Checking a proposed bound for the Majorana–Hubbard model on a graph of six sites and ten bonds

The γᵢ are Hermitian, with γᵢγⱼ + γⱼγᵢ = 2δᵢⱼ, and act on 8 states, of both fermion parities. A string is a Hermitian product such as iγ₁γ₂, and squares to 1. A bound on the lowest eigenvalue E₀ is claimed by adding the numbered lines. Is the proof sound, and is the claim true?
  (a) H = 3iγ₁γ₂ + 3iγ₁γ₃ − 2iγ₂γ₄ + iγ₂γ₅ − 2iγ₃γ₄ + iγ₃γ₅ − 2iγ₃γ₆ − 2iγ₄γ₅ − 2iγ₄γ₆ + iγ₅γ₆ − γ₁γ₂γ₃γ₄ − 2γ₁γ₂γ₃γ₅
    (1) 3iγ₁γ₃ + iγ₂γ₅ − 2γ₁γ₂γ₃γ₅ ≥ −4, as the strings commute, and their product keeps the three terms from all being negative
    (2) 3iγ₁γ₂ ≥ −3
    (3) −2iγ₂γ₄ − 2iγ₃γ₄ − 2iγ₄γ₅ − 2iγ₄γ₆ ≥ −4, as these anticommute
    (4) −γ₁γ₂γ₃γ₄ ≥ −1
    (5) iγ₃γ₅ − 2iγ₃γ₆ + iγ₅γ₆ ≥ −√6, as these anticommute
    Claim: E₀ ≥ −12 − √6
  (b) H = 3iγ₁γ₂ + iγ₁γ₃ + iγ₂γ₄ + iγ₂γ₅ + iγ₃γ₄ + iγ₃γ₅ + 3iγ₃γ₆ + 3iγ₄γ₅ + iγ₄γ₆ + iγ₅γ₆ − γ₁γ₂γ₃γ₄ − γ₁γ₂γ₃γ₅
    (1) 3iγ₁γ₂ + iγ₃γ₅ − γ₁γ₂γ₃γ₅ ≥ −3, as one term is frustrated
    (2) iγ₂γ₄ + iγ₃γ₄ + 3iγ₄γ₅ + iγ₄γ₆ ≥ −2√3, as these anticommute
    (3) −γ₁γ₂γ₃γ₄ + iγ₂γ₅ ≥ −√2, as these anticommute
    (4) iγ₁γ₃ + 3iγ₃γ₆ + iγ₅γ₆ ≥ −√11, as these anticommute
    Claim: E₀ ≥ −3 − √2 − 2√3 − √11

Proved bounds are rounded outwards (lower ones down, upper ones up). Percentages come from the rounded numbers as printed.

(a) Line by line:
(1) (iγ₁γ₃)(iγ₂γ₅) = γ₁γ₂γ₃γ₅, so when the first two terms are negative the third is negative too. The least value is −6, not −4.
(2) (3iγ₁γ₂)² = 9, so the minimum is −3.
(3) (−2iγ₂γ₄ − 2iγ₃γ₄ − 2iγ₄γ₅ − 2iγ₄γ₆)² = 16, so the minimum is −4.
(4) (−γ₁γ₂γ₃γ₄)² = 1, so the minimum is −1.
(5) (iγ₃γ₅ − 2iγ₃γ₆ + iγ₅γ₆)² = 6, so the minimum is −√6.
The left sides add up to H. With line (1) corrected, the argument proves only E₀ ≥ −6 − 3 − 4 − 1 − √6 = −14 − √6 ≥ −16.4495, against the claimed −12 − √6 ≈ −14.4495.

For an upper bound, start from the state with iγ₁γ₂ = −1, iγ₃γ₅ = iγ₄γ₆ = 1. With c = cos θ and s = sin θ, U = exp(iθG/2) has U†PU = cP + i·sPG if P anticommutes with G. Apply U in turn for
  G = iγ₂γ₃, c₁ = 3/5, s₁ = 4/5
  G = iγ₃γ₆, c₂ = 15/17, s₂ = 8/17
Only products of the fixed strings have nonzero means in the starting state, so ⟨iγ₁γ₂⟩ = −c₁ = −3/5, ⟨iγ₁γ₃⟩ = −s₁c₂ = −12/17, ⟨iγ₂γ₄⟩ = ⟨iγ₃γ₆⟩ = ⟨iγ₄γ₅⟩ = 0, ⟨iγ₂γ₅⟩ = −s₁ = −4/5, ⟨iγ₃γ₄⟩ = s₂ = 8/17, ⟨iγ₃γ₅⟩ = c₁c₂ = 9/17, ⟨iγ₄γ₆⟩ = ⟨γ₁γ₂γ₃γ₅⟩ = c₂ = 15/17, ⟨iγ₅γ₆⟩ = −c₁s₂ = −24/85, ⟨γ₁γ₂γ₃γ₄⟩ = c₁s₂ = 24/85. This gives ⟨H⟩ = 3·(−3/5) + 3·(−12/17) − 4/5 − 2·(8/17) + 9/17 − 2·(15/17) − 24/85 − 24/85 − 2·(15/17) = −784/85 ≤ −9.2235. That does not contradict the claim.

On any set of mutually anticommuting strings P, Σ⟨P⟩² ≤ 1, because the operator Σ⟨P⟩P has the mean Σ⟨P⟩² and squares to that same number. These inequalities can be added with weights. The weighted sets
  7 × {iγ₁γ₂, iγ₁γ₃}
  3 × {iγ₁γ₂, iγ₂γ₄, iγ₂γ₅}
  7 × {iγ₂γ₄, iγ₃γ₄, iγ₄γ₅, γ₁γ₂γ₃γ₅}
  2 × {iγ₂γ₅, iγ₃γ₅, iγ₄γ₅, γ₁γ₂γ₃γ₄}
  4 × {iγ₁γ₃, iγ₃γ₄, iγ₃γ₅, iγ₃γ₆}
  1 × {iγ₂γ₄, iγ₃γ₄, iγ₄γ₅, iγ₄γ₆}
  2 × {iγ₃γ₆, iγ₄γ₆, γ₁γ₂γ₃γ₄}
  4 × {iγ₃γ₆, iγ₄γ₆, iγ₅γ₆}
add up to 10⟨iγ₁γ₂⟩² + 11⟨iγ₁γ₃⟩² + 11⟨iγ₂γ₄⟩² + 5⟨iγ₂γ₅⟩² + 12⟨iγ₃γ₄⟩² + 6⟨iγ₃γ₅⟩² + 10⟨iγ₃γ₆⟩² + 10⟨iγ₄γ₅⟩² + 7⟨iγ₄γ₆⟩² + 4⟨iγ₅γ₆⟩² + 4⟨γ₁γ₂γ₃γ₄⟩² + 7⟨γ₁γ₂γ₃γ₅⟩² ≤ 30. By Cauchy–Schwarz, with each squared coupling divided by its coefficient in that sum,
  ⟨H⟩² ≤ 30·(9/10 + 9/11 + 4/11 + 1/5 + 4/12 + 1/6 + 4/10 + 4/10 + 4/7 + 1/4 + 1/4 + 4/7) = 12069/77,
so E₀ ≥ −12.5196. The claim is true, though its proof was not sound.

Hence −12.5196 ≤ E₀ ≤ −9.2235, a gap of 36% of the trial energy's depth below the spectrum's mean (at 0). Numerically (uncertified) E₀ ≈ −9.4498, so the lower bound has 93% of the slack.

(b) Line by line:
(1) (iγ₁γ₂)(iγ₃γ₅) = −γ₁γ₂γ₃γ₅, so when the first two terms are negative the third is positive. The cheapest term to give up leaves −3.
(2) (iγ₂γ₄ + iγ₃γ₄ + 3iγ₄γ₅ + iγ₄γ₆)² = 12, so the minimum is −2√3.
(3) (−γ₁γ₂γ₃γ₄ + iγ₂γ₅)² = 2, so the minimum is −√2.
(4) iγ₁γ₃ and iγ₅γ₆ commute, and leave the cross term 2(iγ₁γ₃)(iγ₅γ₆) = −2γ₁γ₃γ₅γ₆. The square is 11 − 2γ₁γ₃γ₅γ₆, so the minimum is −√13, not −√11.
The left sides add up to H. With line (4) corrected, the argument proves only E₀ ≥ −3 − 2√3 − √2 − √13 = −3 − √2 − 2√3 − √13 ≥ −11.4839, against the claimed −3 − √2 − 2√3 − √11 ≈ −11.1949.

For an upper bound, start from the state with iγ₁γ₂ = iγ₄γ₆ = −1, iγ₃γ₅ = 1. Apply U in turn for
  G = iγ₅γ₆, c₁ = 3/5, s₁ = −4/5
  G = iγ₃γ₄, c₂ = 15/17, s₂ = −8/17
  G = iγ₂γ₃, c₃ = 40/41, s₃ = 9/41
  G = iγ₁γ₄, c₄ = 40/41, s₄ = −9/41
Then ⟨iγ₁γ₂⟩ = −c₃c₄ = −1600/1681, ⟨iγ₁γ₃⟩ = −s₃c₄ = −360/1681, ⟨iγ₂γ₄⟩ = c₃s₄ = −360/1681, ⟨iγ₂γ₅⟩ = −c₁c₂s₃ + s₁s₂s₃ = −117/3485, ⟨iγ₃γ₄⟩ = s₃s₄ = −81/1681, ⟨iγ₃γ₅⟩ = c₁c₂c₃ − s₁s₂c₃ = 104/697, ⟨iγ₃γ₆⟩ = s₁c₂c₃ + c₁s₂c₃ = −672/697, ⟨iγ₄γ₅⟩ = s₁c₂c₄ + c₁s₂c₄ = −672/697, ⟨iγ₄γ₆⟩ = −c₁c₂c₄ + s₁s₂c₄ = −104/697, ⟨iγ₅γ₆⟩ = ⟨γ₁γ₂γ₃γ₄⟩ = 0, ⟨γ₁γ₂γ₃γ₅⟩ = c₁c₂c₄ − s₁s₂c₄ = 104/697. This gives ⟨H⟩ = 3·(−1600/1681) − 360/1681 − 360/1681 − 117/3485 − 81/1681 + 104/697 + 3·(−672/697) + 3·(−672/697) − 104/697 − 104/697 ≤ −9.2995. That does not contradict the claim.

The weighted sets
  3 × {iγ₁γ₂, iγ₁γ₃}
  4 × {iγ₁γ₂, iγ₂γ₄, iγ₂γ₅}
  4 × {iγ₂γ₄, iγ₃γ₄, iγ₄γ₅, γ₁γ₂γ₃γ₅}
  4 × {iγ₂γ₅, iγ₃γ₅, iγ₄γ₅, γ₁γ₂γ₃γ₄}
  2 × {iγ₁γ₃, iγ₃γ₄, iγ₃γ₅, iγ₃γ₆}
  1 × {iγ₃γ₆, γ₁γ₂γ₃γ₄, γ₁γ₂γ₃γ₅}
  5 × {iγ₃γ₆, iγ₄γ₆, iγ₅γ₆}
add up to 7⟨iγ₁γ₂⟩² + 5⟨iγ₁γ₃⟩² + 8⟨iγ₂γ₄⟩² + 8⟨iγ₂γ₅⟩² + 6⟨iγ₃γ₄⟩² + 6⟨iγ₃γ₅⟩² + 8⟨iγ₃γ₆⟩² + 8⟨iγ₄γ₅⟩² + 5⟨iγ₄γ₆⟩² + 5⟨iγ₅γ₆⟩² + 5⟨γ₁γ₂γ₃γ₄⟩² + 5⟨γ₁γ₂γ₃γ₅⟩² ≤ 23. By Cauchy–Schwarz,
  ⟨H⟩² ≤ 23·(9/7 + 1/5 + 1/8 + 1/8 + 1/6 + 1/6 + 9/8 + 9/8 + 1/5 + 1/5 + 1/5 + 1/5) = 4945/42,
so E₀ ≥ −10.8508. The claim is true, though its proof was not sound.

Hence −10.8508 ≤ E₀ ≤ −9.2995, a gap of 17% of the trial energy's depth below the spectrum's mean (at 0). Numerically E₀ ≈ −9.4812, so the lower bound has 88% of the slack.